Gap of an XYZ ferromagnet at its factorizing field on the Shastry–Sutherland lattice

Spins ½ sit on the Shastry–Sutherland lattice (each site has 4 axial bonds and 1 diagonal bond). H sums a term h over the bonds: P + 2Q on axial bonds and 2P + 4Q on diagonal bonds, where P projects on 3|↑↑⟩ − 5|↓↓⟩ and Q on the singlet. Bound the least nonzero level Δ in the limit of large tori.

All bounds are rounded outwards (lower ones down, upper ones up). The percentage width comes from the printed bounds.

In Pauli matrices, h = 3/4 − (49/68)XX′ − (19/68)YY′ − (1/4)ZZ′ − (2/17)(Z + Z′) on axial bonds and h = 3/2 − (49/34)XX′ − (19/34)YY′ − (1/2)ZZ′ − (4/17)(Z + Z′) on diagonal bonds. The two uniform products of |↑⟩ ± (√15/5)|↓⟩ have zero energy, and overlap by 1/4 per site.

Upper bounds. Call one ground state's spin 0 and the orthogonal spin 1. Then h on axial bonds gives 01 the energy 49/34 and 11 the energy 2/17, with amplitude −19/34 for 01 ↔ 10 and −√15/17 for 01 ↔ 11; h on diagonal bonds gives 01 the energy 49/17 and 11 the energy 4/17, with amplitude −19/17 for 01 ↔ 10 and −2√15/17 for 01 ↔ 11. Waves of a few flips become orthogonal to both ground states on large tori. One flip spread evenly over all sites costs 4 × 15/17 + 1 × 30/17 = 90/17. The normalized uniform waves of one flip, two on axial bonds and two on diagonal bonds have the matrix [[90/17,−2√30/17,−2√30/17], [−2√30/17,228/17,−19/17], [−2√30/17,−19/17,200/17]], whose lowest level gives Δ ≤ 5.17. Bloch waves of all configurations within 1, 2 moves of one flip (14, 68 per cell, 0.03 s) give 5.17, 5.15, and 97.2% of the best one's weight is on single flips. Allowing up to 4 moves gains nothing in the first 3 digits.

Lower bounds come from H² ≥ γH. In H², products of disjoint bonds are ≥ 0, and adjacent ones obey {h,h′} ≥ −c(h + h′), with c set by the worse parity sector of three spins:
axial then axial, on ↓↑↑, ↑↓↑, ↑↑↓, ↓↓↓: h + h′ = [[43,−34,0,−15], [−34,68,−34,0], [0,−34,43,−15], [−15,0,−15,50]]/34, {h,h′} = [[612,−1462,1381,−885], [−1462,2312,−1462,1020], [1381,−1462,612,−885], [−885,1020,−885,1250]]/1156, c = 0.5260 ≤ 0.526
axial then diagonal, on ↓↑↑, ↑↓↑, ↑↑↓, ↓↓↓: h + h′ = [[52,−34,0,−30], [−34,102,−68,0], [0,−68,77,−15], [−30,0,−15,75]]/34, {h,h′} = [[612,−1462,1381,−885], [−1462,2312,−1462,1020], [1381,−1462,612,−885], [−885,1020,−885,1250]]/578, c = 0.7483 ≤ 0.749
Also h ≤ h² ≤ 2h on axial bonds and 2h ≤ h² ≤ 4h on diagonal bonds. So the weakest bonds, the diagonal ones, are left with γ = 2 − 8 × 0.749 ≈ −4.0, which proves nothing.

Knabe's argument squares the star of bonds at each site, which counts each adjacent pair once and each h² twice. The star of 5 has gap ≥ 1.199. Then the weakest bonds, the diagonal ones, are left with γ = 1.199 + 1.199 − 4 ≈ −1.6, which proves nothing.
The triangles of bonds have gap ≥ 1.93 (a root of 578x² − 3621x + 4836). Square each instead, correct the count of h², and pay c for the adjacent pairs left over. Then the weakest bonds, the diagonal ones, are left with γ = 2 × 1.93 − 4 − 4 × 0.749 ≈ −3.1, which proves nothing.

A semidefinite program instead splits H² − γH, sharing out its nearby products and each P and Q among clusters so that every cluster's operator is ≥ 0:
clusters added | shapes so far | unknown weights | Δ ≥ | seconds
three connected sites | 4 | 12 | 0.159 | 0.05
a site with its neighbours and all their mutual bonds | 5 | 38 | 2.22 | 0.1
loops of 3 and 4 sites | 6 | 42 | 3.02 | 0.1
all connected sets of 4 | 20 | 171 | 3.02 | 0.3
all connected sets of 5 | 72 | 1005 | 4.33 | 2
Without the products of disjoint bonds, the last row would give 1.93.

So 4.33 ≤ Δ ≤ 5.15, a width of 16% of the upper bound.